Limits on short-range order in an alloy on the hcp lattice

The infinite hcp lattice consists of the integer points (x, y, z) with x − y ≡ 0 mod 3 for even z and x − y ≡ 1 mod 3 for odd z, with metric R² = x² + xy + y² + 2z². A fraction θ of the sites hold solute atoms (n = 1), and the rest host atoms (n = 0). Each symmetry class of pairs has a mean P = ⟨nᵢnⱼ⟩ and a Warren–Cowley parameter α = (P − θ²)/(θ − θ²).

class | R² | example | pairs per site
1 | 3 | (0,0,0) to (1,1,0), Δz = 0 | 3
1′ | 3 | (0,0,0) to (1,0,1), Δz = ±1 | 3
3 | 8 | (0,0,0) to (0,0,2) | 1
4 | 9 | (0,0,0) to (2,1,1), Δz = ±1 | 6

Bound α₄ from both sides, over all arrangements with (θ, α₁, α₁′, α₃) = (1/2, 0.3, −0.6, 0.75), (1/2, −0.05, 0.05, −0.1), (1/5, 0.3, −0.25, −0.1), (1/2, 0.15, −0.5, 0.75) or (1/4, −0.3, −0.25, 0.6).

An inequality that holds in every state of a small cluster can be averaged over all the cluster's symmetry images. That makes it a linear constraint on the moments (θ, P₁, P₁′, P₃, P₄) in any configuration, periodic or not. Below, a, b, c, … are the values on a cluster's sites, in order, and brackets give the classes of their pairs. Coexisting domains of periodic structures attain any weighted mean of their moments.

For (1/2, 0.3, −0.6, 0.75), P = (1 + α)/4.
On the equilateral triangle a (0,0,0), b (1,1,0), c (−1,2,0) [all pairs in class 1], the integer N = a+b+c has ⟨N⟩ = 3θ and ⟨N²⟩ = 3θ + 6P₁, so (N−1)(N−2) ≥ 0 gives L₁ = 1 − 3θ + 3P₁ ≥ 0.
P₁ = (3θ + L₁ − 1)/3 ≥ 1/6, so α₁ ≥ −1/3. Let I be solute atoms only where x + y + z ≡ 0 mod 2 (4-site cell, space group Pmmn), with moments (1/2, 1/6, 1/3, 1/2, 1/3). Pure I attains it.
On (0,0,0), (1,1,0) [in class 1], L₂ = ⟨a(1−b)⟩ = θ − P₁ ≥ 0.
P₁ = θ − L₂ ≤ 1/2, so α₁ ≤ 1. Let II be the pure host, with moments (0, 0, 0, 0, 0). Let III be the pure solute, with moments (1, 1, 1, 1, 1). The mixture (1/2) II + (1/2) III attains it.

Now fix α₁ = 0.3, so that P₁ = 13/40.
On the equilateral triangle a (0,0,0), b (1,1,0), c (1,0,1) [ab in class 1; ac, bc in 1′], (a+b+c−1)(a+b+c−2) ≥ 0 gives L₃ = 1 − 3θ + P₁ + 2P₁′ ≥ 0.
P₁′ = (3θ + L₃ − 1 − P₁)/2 ≥ 7/80, so α₁′ ≥ −13/20. Let IV be solute atoms only where x + y ≡ 0 mod 2 (4-site cell, B19 order), with moments (1/2, 1/6, 1/6, 1/2, 1/6). Let V be solute atoms only where z ≡ 1 mod 2 (2-site cell, space group P-6m2), with moments (1/2, 1/2, 0, 1/2, 0). The mixture (21/40) IV + (19/40) V attains it.
On the sites of L₃, (a+b−c)(a+b−c−1) ≥ 0 gives L₄ = θ + P₁ − 2P₁′ ≥ 0.
P₁′ = (θ + P₁ − L₄)/2 ≤ 33/80, so α₁′ ≤ 13/20. The mixture (19/80) II + (21/40) I + (19/80) III attains it.

Now fix α₁′ = −0.6, so that P₁ = 13/40 and P₁′ = 1/10.
On the triangular bipyramid a (1,0,−1), b (2,−1,0), c (0,0,0), d (1,1,0), e (1,0,1) [bc, bd, cd in 1; ab, ac, ad, be, ce, de in 1′; ae in 3], N = a+b+c+d+e has ⟨N⟩ = 5θ and ⟨N²⟩ = 5θ + 6P₁ + 12P₁′ + 2P₃, so (N−2)(N−3) ≥ 0 gives L₅ = 3 − 10θ + 3P₁ + 6P₁′ + P₃ ≥ 0.
P₃ = 10θ + L₅ − 3 − 3P₁ − 6P₁′ ≥ 17/40, so α₃ ≥ 7/10. Let VI be solute atoms only where 2x + 2y + z ≡ 0, 3 mod 4 (4-site cell, space group C2/m), with moments (1/2, 1/6, 1/4, 0, 1/4). The mixture (3/8) IV + (3/20) VI + (19/40) V attains it.
On (0,0,0), (0,0,2) [in class 3], L₆ = ⟨b(1−a)⟩ = θ − P₃ ≥ 0.
P₃ = θ − L₆ ≤ 1/2, so α₃ ≤ 1. Let VII be solute atoms only where y + 2z ≡ 0 mod 4 (8-site cell, space group Pmmn), with moments (1/4, 0, 0, 1/4, 1/12). Let VIII be host atoms only where x − y ≡ 0, 4 mod 9 (6-site cell, space group Cmcm), with moments (2/3, 4/9, 1/3, 2/3, 5/9). The mixture (3/50) VII + (21/50) IV + (43/100) V + (9/100) VIII attains it.

Now fix α₃ = 0.75, so that P₁ = 13/40, P₁′ = 1/10 and P₃ = 7/16.
On a (1,0,−1), b (1,1,0), c (2,2,0), d (0,3,0), e (1,0,1) [bc, bd, cd in 1; ab, be in 1′; ae in 3; ac, ad, ce, de in 4], N = a+b+c+d+e has ⟨N⟩ = 5θ and ⟨N²⟩ = 5θ + 6P₁ + 4P₁′ + 2P₃ + 8P₄, so (N−2)(N−3) ≥ 0 gives L₇ = 3 − 10θ + 3P₁ + 2P₁′ + P₃ + 4P₄ ≥ 0.
P₄ = (10θ + L₇ − 3 − 3P₁ − 2P₁′ − P₃)/4 ≥ 31/320, so α₄ ≥ −49/80. Let IX be solute atoms only at (0,0,0), (1,1,0), (4,1,0), (7,1,0), (0,6,0), (1,7,0), (1,0,1), (7,0,1), (8,1,1), (0,2,1), (1,3,1), (0,8,1), (0,0,2), (0,6,2), (1,0,3), with periods (1,1,2), (2,2,−2), (−6,9,0) (30-site cell, space group C2), with moments (1/2, 17/90, 4/15, 11/30, 7/45). The mixture (123/320) IV + (19/160) VI + (3/128) IX + (303/640) V only reaches −293/480.
On (0,0,0), (1,1,0), (0,−1,1) [ab in 1; ac in 1′; bc in 4], (a−b+c)(a−b+c−1) ≥ 0 gives L₈ = θ − P₁ + P₁′ − P₄ ≥ 0.
P₄ = θ − P₁ + P₁′ − L₈ ≤ 11/40, so α₄ ≤ 1/10. Let X be solute atoms only where x + y + 3z ≡ 0, 1, 2 mod 6 (12-site cell, space group Pmmn), with moments (1/2, 5/18, 1/9, 1/2, 1/3). Let XI be solute atoms only where 2x − 2y − z ≡ 0, 1, 2, 7 mod 8 (8-site cell, space group C2/m), with moments (1/2, 1/3, 1/8, 1/4, 7/24). Let XII be solute atoms only where z ≡ 0, 1 mod 4 (4-site cell, space group P-3m1), with moments (1/2, 1/2, 1/4, 0, 1/4). The mixture (99/160) X + (9/40) XI + (23/160) V + (1/80) XII attains it. These bounds on α₄ span 36% of a lone pair's range, −1 to 1.

For (1/2, −0.05, 0.05, −0.1), P = (1 + α)/4, so P₁ = 19/80, P₁′ = 21/80 and P₃ = 9/40.
On a (1,0,−1), b (−1,1,−1), c (0,2,−1), d (2,−1,0), e (3,0,0), f (−2,1,0), g (2,2,0), k (0,3,0), l (1,0,1), m (−1,1,1), o (0,2,1), add these lines, whose means follow the arrows:
  −4(b + f + m) − 5(a + c + d + k + l + o) − 6(e + g) → −54θ
  3(de + eg + gk) + ab + bc + lm + mo − 2(ac + lo) → 9P₁
  bf + fm − 2(ad + ck + dl + ko) → −6P₁′
  5(al + co) + bm → 11P₃
  5(ak + cd + do + kl) + 3(ag + ce + eo + gl) + af + bd + bk + cf + dm + fl + fo + km → 40P₄
  am + bl + bo + cm − 2(ao + cl) → 0, in a further class 5, with R² = 11
  df + fk − 2dk → 0, in a further class 6, with R² = 12
Over 2¹¹ states the least sum is −18, so L₉ = 18 − 54θ + 9P₁ − 6P₁′ + 11P₃ + 40P₄ ≥ 0.
P₄ = (54θ + 6P₁′ + L₉ − 18 − 9P₁ − 11P₃)/40 ≥ 477/3200, so α₄ ≥ −323/800. Let XIII be solute atoms only where 4x − 2y − z ≡ 0, 1, 3, 6, 7, 9, 12 mod 14 (14-site cell, space group P1), with moments (1/2, 3/14, 13/42, 3/14, 5/28). Let XIV be solute atoms only at (0,0,0), (3,0,0), (1,4,0), (1,7,0), (1,0,1), (4,0,1), (0,2,1), (0,5,1), (1,0,3), (4,0,3), (0,2,3), (0,5,3), with periods (1,1,2), (2,2,−2), (6,−6,0) (24-site cell, space group P2₁), with moments (1/2, 2/9, 1/4, 1/6, 13/72). The mixture (5/112) IX + (41/80) XIII + (103/280) XIV + (3/40) V only reaches −143/420.
On the sites of L₇, N = b+c+d−a−e has ⟨N⟩ = θ and ⟨N²⟩ = 5θ + 6P₁ − 4P₁′ + 2P₃ − 8P₄, so N(N−1) ≥ 0 gives L₁₀ = 2θ + 3P₁ − 2P₁′ + P₃ − 4P₄ ≥ 0.
P₄ = (2θ + 3P₁ − 2P₁′ + P₃ − L₁₀)/4 ≤ 113/320, so α₄ ≤ 33/80. Let XV be solute atoms only at (0,2,−1), (0,0,0), (2,2,0), (1,4,0), (1,0,1), (2,1,1), with periods (3,0,−2), (3,−3,2), (0,3,2) (18-site cell, space group R-3m), with moments (1/3, 1/9, 1/18, 0, 1/6). Let XVI be solute atoms only where 4x + y + 5z ≡ 0, 1, 2, 5, 6, 11, 12 mod 15 (30-site cell, space group C2/c), with moments (7/15, 7/45, 1/5, 1/3, 14/45). Let XVII be solute atoms only at (0,0,−2), (2,2,−2), (0,−1,−1), (−1,1,−1), (2,1,−1), (0,0,0), (1,1,0), (4,1,0), (0,3,0), (0,−1,1), (1,0,1), (4,0,1), (1,3,1), (2,−1,2), (1,1,2), (−1,2,2), (2,2,2), (0,−1,3), (2,1,3), (0,2,3), (0,0,4), (1,1,4), (1,0,5), (2,1,5), with periods (3,3,0), (6,−6,0), (3,−3,4) (48-site cell, space group P2₁/c), with moments (1/2, 1/6, 1/4, 1/6, 7/24). Let XVIII be host atoms only where 4x − 2y − z ≡ 0, 1, 2, 13 mod 14 (14-site cell, space group P-1), with moments (5/7, 10/21, 19/42, 4/7, 7/12). The mixture (319/1040) XV + (21/208) XVI + (6/13) XVII + (119/3120) XVIII + (289/3120) III only reaches 3071/9360. These bounds on α₄ span 41% of a lone pair's range, −1 to 1.

For (1/5, 0.3, −0.25, −0.1), P = (1 + 4α)/25, so P₁ = 11/125, P₁′ = 0 and P₃ = 3/125.
Trivially P₄ ≥ 0, so α₄ ≥ −1/4. Let XIX be solute atoms only at (0,0,0), (0,2,1), with periods (0,0,2), (2,2,0), (−2,4,0) (8-site cell, D0₁₉ order), with moments (1/4, 0, 0, 1/4, 0). Let XX be solute atoms only where 2x + 2y + z ≡ 1 mod 4 (4-site cell, space group Imm2), with moments (1/4, 1/12, 0, 0, 0). Let XXI be solute atoms only where z ≡ 0 mod 3 (6-site cell, space group P6₃/mmc), with moments (1/3, 1/3, 0, 0, 0). The mixture (61/250) II + (12/125) XIX + (66/125) XX + (33/250) XXI attains it.
On a (1,0,−1), b (2,1,−1), c (0,2,−1), d (4,−2,0), e (2,−1,0), f (0,0,0), g (3,0,0), k (−2,1,0), l (1,1,0), m (−1,2,0), o (2,2,0), p (0,3,0), r (1,4,0), s (1,0,1), t (2,1,1), u (0,2,1), add:
  2(d + e + f + g + k + m + o + p + r) → 18θ
  −(de + dg + fk + km + or + pr) − 2(el + fl + gl + lm + lo + lp) → −18P₁
  4(al + bl + cl + ls + lt + lu) + 3(ae + af + bg + bo + cm + cp + es + fs + gt + mu + ot + pu) → 60P₁′
  4(as + bt + cu) → 12P₃
  −(ad + ak + bd + br + ck + cr + ds + dt + ks + ku + rt + ru) − 2(ao + ap + bf + bm + ce + cg + eu + ft + gu + mt + os + ps) → −36P₄
Over 2¹⁶ states the least sum is 0, so L₁₁ = 3θ − 3P₁ + 10P₁′ + 2P₃ − 6P₄ ≥ 0.
P₄ = (3θ − 3P₁ + 10P₁′ + 2P₃ − L₁₁)/6 ≤ 8/125, so α₄ ≤ 3/20. Let XXII be solute atoms only where 2x − 2y − z ≡ 0, 7 mod 8 (8-site cell, space group C2/m), with moments (1/4, 1/12, 0, 0, 1/12). Let XXIII be solute atoms only where x − y ≡ 0, 4 mod 9 (6-site cell, space group Cmcm), with moments (1/3, 1/9, 0, 1/3, 2/9). The mixture (32/125) II + (72/125) XXII + (9/125) XXIII + (12/125) XXI attains it. These bounds on α₄ span 32% of a lone pair's range, −1/4 to 1.

For (1/2, 0.15, −0.5, 0.75), P = (1 + α)/4, so P₁ = 23/80, P₁′ = 1/8 and P₃ = 7/16.
P₄ = (10θ + L₇ − 3 − 3P₁ − 2P₁′ − P₃)/4 ≥ 9/80, so α₄ ≥ −11/20. The mixture (9/20) IV + (1/10) VI + (3/32) IX + (57/160) V only reaches −13/24.
On a cluster of 19 sites, optimized weights (not listed), checked on all 2¹⁹ states, give L₁₂ = 2 + θ − 3P₁ + 12P₁′ + 2P₃ − 12P₄ ≥ 0.
P₄ = (2 + θ − 3P₁ + 12P₁′ + 2P₃ − L₁₂)/12 ≤ 107/320, so α₄ ≤ 27/80. Let XXIV be solute atoms only where 5x + y − 3z ≡ 0, 3, 8, 9, 14, 17, 18, 23 mod 24 (16-site cell, space group P-1), with moments (1/2, 1/4, 1/6, 1/4, 1/3). The mixture (3/40) XXIII + (1/20) XXIV + (3/5) X + (1/5) XI + (3/40) VIII only reaches 1/3. These bounds on α₄ span 44% of a lone pair's range, −1 to 1.

For (1/4, −0.3, −0.25, 0.6), P = (1 + 3α)/16, so P₁ = 1/160, P₁′ = 1/64 and P₃ = 7/40.
On the sites of L₇, N = a+b+c+d+e has ⟨N⟩ = 5θ and ⟨N²⟩ = 5θ + 6P₁ + 4P₁′ + 2P₃ + 8P₄, so (N−1)(N−2) ≥ 0 gives L₁₃ = 1 − 5θ + 3P₁ + 2P₁′ + P₃ + 4P₄ ≥ 0.
P₄ = (5θ + L₁₃ − 1 − 3P₁ − 2P₁′ − P₃)/4 ≥ 1/160, so α₄ ≥ −3/10. Let XXV be solute atoms only at (1,1,−2), (0,2,−1), (0,0,0), (2,2,0), (−1,1,1), (1,3,1), (1,1,2), (0,2,3), with periods (3,3,0), (−3,6,0), (0,3,4) (36-site cell, space group C2/m), with moments (2/9, 1/54, 2/27, 0, 1/108). Let XXVI be solute atoms only at (0,0,0), (0,2,1), with periods (1,1,2), (1,1,−2), (−2,4,0) (8-site cell, space group C2/m), with moments (1/4, 0, 1/24, 0, 1/24). Let XXVII be solute atoms only where 4x + y + 3z ≡ 0, 1, 4, 5 mod 15 (30-site cell, space group C2/m), with moments (4/15, 1/45, 4/45, 0, 1/30). The mixture (9/200) XXV + (7/10) XIX + (27/200) XXVI + (9/200) XX + (3/40) XXVII only reaches −259/900.
On a cluster of 19 sites, optimized weights (not listed), checked on all 2¹⁹ states, give L₁₄ = 5 − 7θ + 84P₁ + 32P₁′ + 3P₃ − 48P₄ ≥ 0.
P₄ = (5 − 7θ + 84P₁ + 32P₁′ + 3P₃ − L₁₄)/48 ≤ 1/10, so α₄ ≤ 1/5. Let XXVIII be solute atoms only where 4x − y ≡ 0, 7 mod 18 (12-site cell, space group P2₁/m), with moments (1/6, 0, 0, 1/6, 1/12). Let XXIX be solute atoms only where 2x − z ≡ 0 mod 5 (10-site cell, space group C2/c), with moments (1/5, 0, 0, 0, 1/15). Let XXX be solute atoms only where x + y − z ≡ 0 mod 3 (6-site cell, space group C2/c), with moments (1/3, 0, 1/9, 0, 1/9). Let XXXI be solute atoms only where 4x − y ≡ 0, 3, 7, 10 mod 18 (12-site cell, space group P2₁/m), with moments (1/3, 1/18, 1/18, 1/3, 7/36). The mixture (9/160) XXVIII + (15/64) XXIX + (41/80) VII + (27/320) XXX + (9/80) XXXI only reaches 61/360. These bounds on α₄ span 38% of a lone pair's range, −1/3 to 1.

The searches whose results were kept took 9 s.